Counting the levels of He⁺ beside an antiproton under −0.125 at R = 20

An electron in ℝ³ has H = −½Δ − 2/r_A + 1/r_B in atomic units, with A and B fixed 20 apart. How many states, not counting spin, lie below E = −0.125?

Intervals for energies are rounded outwards (lower ends down, upper ends up). The percentage comes from the printed numbers.

The united atom, of charge 1, has n < 2 there, or 1 states. Separate atoms, each shifted by the other charge over R, have 1 + 4 + 9 = 14 on A under −7/40. The classical phase space holds 13.0. None of this is a proof.

With ξ = (r_A+r_B)/20, η = (r_B−r_A)/20 and axial angular momentum ±m, 2r_Ar_B(H + 0.125) splits into
X = −∂(ξ²−1)∂ + m²/(ξ²−1) + 25(ξ²−1) − 20ξ and Y = −∂(1−η²)∂ + m²/(1−η²) + 25(1−η²) − 60η.
Its positive prefactor keeps the number of negative directions, so each pair of eigenvalues with αᵢ + βⱼ < 0 is one level under −0.125, whose united-atom name has l = j+m and n = i+l+1. On Laguerre and Legendre series X and Y are diagonal plus squares. Dropping all squares gives αᵢ ≥ 10(2i+m+1) − m²/4 − 22 and βⱼ ≥ l(l+1) − 60. Keeping the squares among the first N and L coefficients raises these floors, and setting the other coefficients to zero gives ceilings. That brackets the number of levels at each m:
N | L | m=0 | m=1 | m=2 | m≥3 | states | time
0 | 0 | 0–24 | 0–18 | 0–11 | 0–8 | 0–98 | 1 ms
2 | 3 | 2–18 | 1–10 | 0–4 | 0–2 | 4–50 | 4 ms
3 | 5 | 4–11 | 2–5 | 1 | 0 | 10–23 | 5 ms
4 | 7 | 5–7 | 3 | 1 | 0 | 13–15 | 6 ms
5 | 9 | 6 | 3 | 1 | 0 | 14 | 7 ms

Here are the eigenvalues, each certified to a unit in its last place, and the last β with which each α has a negative sum. All of them grow with m, so the first empty m ends the list.
m = 0: α = −11.0, 9.0, 32.7, 59.2, …; β = −45.9, −18.7, 5.7, 27.1, …. −11.0 pairs up to 5.7 (1sσ to 3dσ); 9.0 pairs up to −18.7 (2sσ, 3pσ); 32.7 pairs up to −45.9 (3sσ).
m = 1: α = −2.0, 20.0, 45.2, …; β = −31.5, −5.6, 17.4, …. −2.0 pairs up to −5.6 (2pπ, 3dπ); 20.0 pairs up to −31.5 (3pπ).
m = 2: α = 7.1, 30.9, …; β = −16.8, 7.8, …. 7.1 pairs up to −16.8 (3dδ).
m = 3: α = 16.3, …; β = −1.8, …. No sum is negative.
That makes exactly 6 + 2×(3 + 1) = 14 states.

Compared with the united atom, 2pσ, 2sσ, 2pπ, 3pπ, 3pσ, 3dσ, 3dδ, 3sσ and 3dπ have sunk below −0.125. The last level in is 3dσ, in [−0.160, −0.159], and the first out is 4sσ, in [−0.091, −0.090]. Phase space was 7.1% too low.

At R = 10, X's last terms become 6.25(ξ²−1) − 10ξ, and Y's 6.25(1−η²) − 30η.
m = 0: α = −6.1, 4.1, 17.5, 33.3, …; β = −21.4, −5.0, 9.3, …. −6.1 pairs up to −5.0 (1sσ, 2pσ); 4.1 pairs up to −5.0 (2sσ, 3pσ); 17.5 pairs up to −21.4 (3sσ).
m = 1: α = −2.0, 10.0, 24.7, …; β = −12.5, 2.9, …. −2.0 pairs up to −12.5 (2pπ); 10.0 pairs up to −12.5 (3pπ).
m = 2: α = 2.2, 15.8, …; β = −3.1, 11.5, …. 2.2 pairs up to −3.1 (3dδ).
m = 3: α = 6.5, …; β = 7.0, …. No sum is negative.
That makes exactly 5 + 2×(2 + 1) = 11 states. From R = 20, the list loses 3dπ and 3dσ.

At R = 40, X's last terms become 100(ξ²−1) − 40ξ, and Y's 100(1−η²) − 120η.
m = 0: α = −21.0, 19.0, 62.8, 109.9, …; β = −95.5, −47.9, −3.6, 37.2, …. −21.0 pairs up to −3.6 (1sσ to 3dσ); 19.0 pairs up to −47.9 (2sσ, 3pσ); 62.8 pairs up to −95.5 (3sσ).
m = 1: α = −2.0, 40.0, 85.5, …; β = −70.9, −24.8, 17.8, …. −2.0 pairs up to −24.8 (2pπ, 3dπ); 40.0 pairs up to −70.9 (3pπ).
m = 2: α = 17.1, 60.9, …; β = −46.0, −1.6, …. 17.1 pairs up to −46.0 (3dδ).
m = 3: α = 36.2, …; β = −20.9, …. No sum is negative.
That makes exactly 6 + 2×(3 + 1) = 14 states.